Replacing the long-range repulsion in 1,3,5-trimethylenebenzene by a short-range lower bound

The molecule is C₉H₉, with the SMILES [CH2]c1cc([CH2])cc([CH2])c1. Its nine carbons, numbered in that order, have one π orbital each, and the nine bonds are 1–2–3–4–5, 6–7–8, 2–9, 4–6 and 7–9. The Hamiltonian is H = −t Σ hᵢⱼ + U Σ nᵢ↑nᵢ↓ + Σ Vᵢⱼ(nᵢ − 1)(nⱼ − 1), where hᵢⱼ = Σσ (c†ᵢσ cⱼσ + h.c.) hops along a bond. Here t = 2.4 eV and U = 11.13 eV. The geometry is idealized as flat, with bonds of 1.4 Å, regular rings and radial bonds from the rings. The last sum has each pair of atoms once. At r Å apart, Vᵢⱼ is the Mataga–Nishimoto form U/(1 + Ur/14.4) rounded to 0.01 eV, which at the shortest distances gives 5.35 eV at 1.40 Å, 3.87 eV at 2.425 Å and 3.52 eV at 2.80 Å.

E₀ is the lowest energy of this finite Pariser–Parr–Pople model with nine π electrons. How much of the repulsion can a short-range model keep, while staying below it as an operator?

Bounds are rounded outwards (lower ones down, upper ones up), and the uniform repulsion W is rounded down. Errors come from the printed numbers.

Up to one-body terms the repulsion is ½Σᵢⱼ Vᵢⱼnᵢnⱼ, with Vᵢᵢ = U. Its rows for inequivalent atoms are:
atom 1: 11.13, 5.35, 3.87, 2.88, 2.34, 2.62, 2.88, 2.34, 3.87
atom 2: 5.35, 11.13, 5.35, 3.87, 2.88, 3.52, 3.87, 2.88, 5.35
atom 3: 3.87, 5.35, 11.13, 5.35, 3.87, 3.87, 3.52, 2.62, 3.87

Put xᵢ = nᵢ − 1, so that Σxᵢ = 0; all eigenvalues below are on such neutral vectors. If V − W is positive semidefinite on them, dropping ½x·(V − W)x can only lower the energy. This is Onsager's argument, and it leaves the repulsion W and a one-body potential. The simpler model's ground state, tried in the full H, also gives an upper bound. A uniform on-site W can be as large as V's least eigenvalue, 4.580 eV, whose charge pattern is (0.08, −0.44, 0.37, −0.44, 0.08, 0.37, −0.44, 0.08, 0.37). With W = 4.57 eV, the dropped term's mean in H's numerical ground state is spread over V's eigenvectors as follows.

eigenvalue v | ⟨x²⟩ along it | ½(v − 4.57)⟨x²⟩
4.580 | 0.5481 | 0.003
5.060 (2 modes together) | 0.8978 | 0.220
6.618 (2 modes together) | 0.4764 | 0.488
7.327 | 0.2142 | 0.295
11.632 (2 modes together) | 0.1881 | 0.664

A small semidefinite program then chooses, for each of three ranges, a W that is positive semidefinite on neutral vectors and makes that mean nearly least, and V − W ⪰ 0 is checked exactly after rounding. The table has one entry of each symmetry class where some W isn't 0.

atom or pair | V | W on-site | W up to one bond | W up to two bonds
1 | 11.13 | 6.97 | 7.20 | 8.79
2 | 11.13 | 3.86 | 6.40 | 7.40
3 | 11.13 | 5.42 | 6.26 | 7.81
1–2 | 5.35 | 0 | 1.31 | 2.47
2–3 | 5.35 | 0 | 0.91 | 1.83
1–3 | 3.87 | 0 | 0 | 1.25
2–4 | 3.87 | 0 | 0 | 0.14
3–6 | 3.87 | 0 | 0 | 0.55

Each interacting model's energy is certified by Barta's inequality in Lieb's cone of spin-reflection-positive states, in about 0.05 s. The best determinant found, with Sᶻ = 3/2, gives −14.052 eV, which is 1.048 eV above the last row's upper bound. Errors are measured from that bound, as shares of this correlation energy.

W | largest eigenvalue of V − W | dropped term's mean in H's state | Σ⟨nᵢ↑nᵢ↓⟩ in the simpler model | E₀ ≥ | E₀ ≤ | lower bound's error
none (Hartree) | 11.63 | 6.982 | degenerate | −24.310 | – | 879%
uniform on-site | 7.06 | 1.670 | 1.34 | −16.978 | −14.859 | 179%
on-site | 6.30 | 1.134 | 1.27 | −16.367 | −14.944 | 121%
up to one bond | 3.43 | 0.472 | 1.21 | −15.596 | −15.074 | 47%
up to two bonds | 0.74 | 0.080 | 1.17 | −15.183 | −15.098 | 7.9%
all of V | 0.00 | 0.000 | 1.16 | −15.101 | −15.100 | –

Cutting V off in the fluctuations x, while keeping the one-body potential, isn't safe. Taking U alone or U and the bonds' Vᵢⱼ as W leaves least eigenvalues of −6.55 and −7.71 eV in V − W, and gives energies of about −10.431 and −15.011 eV, both above E₀.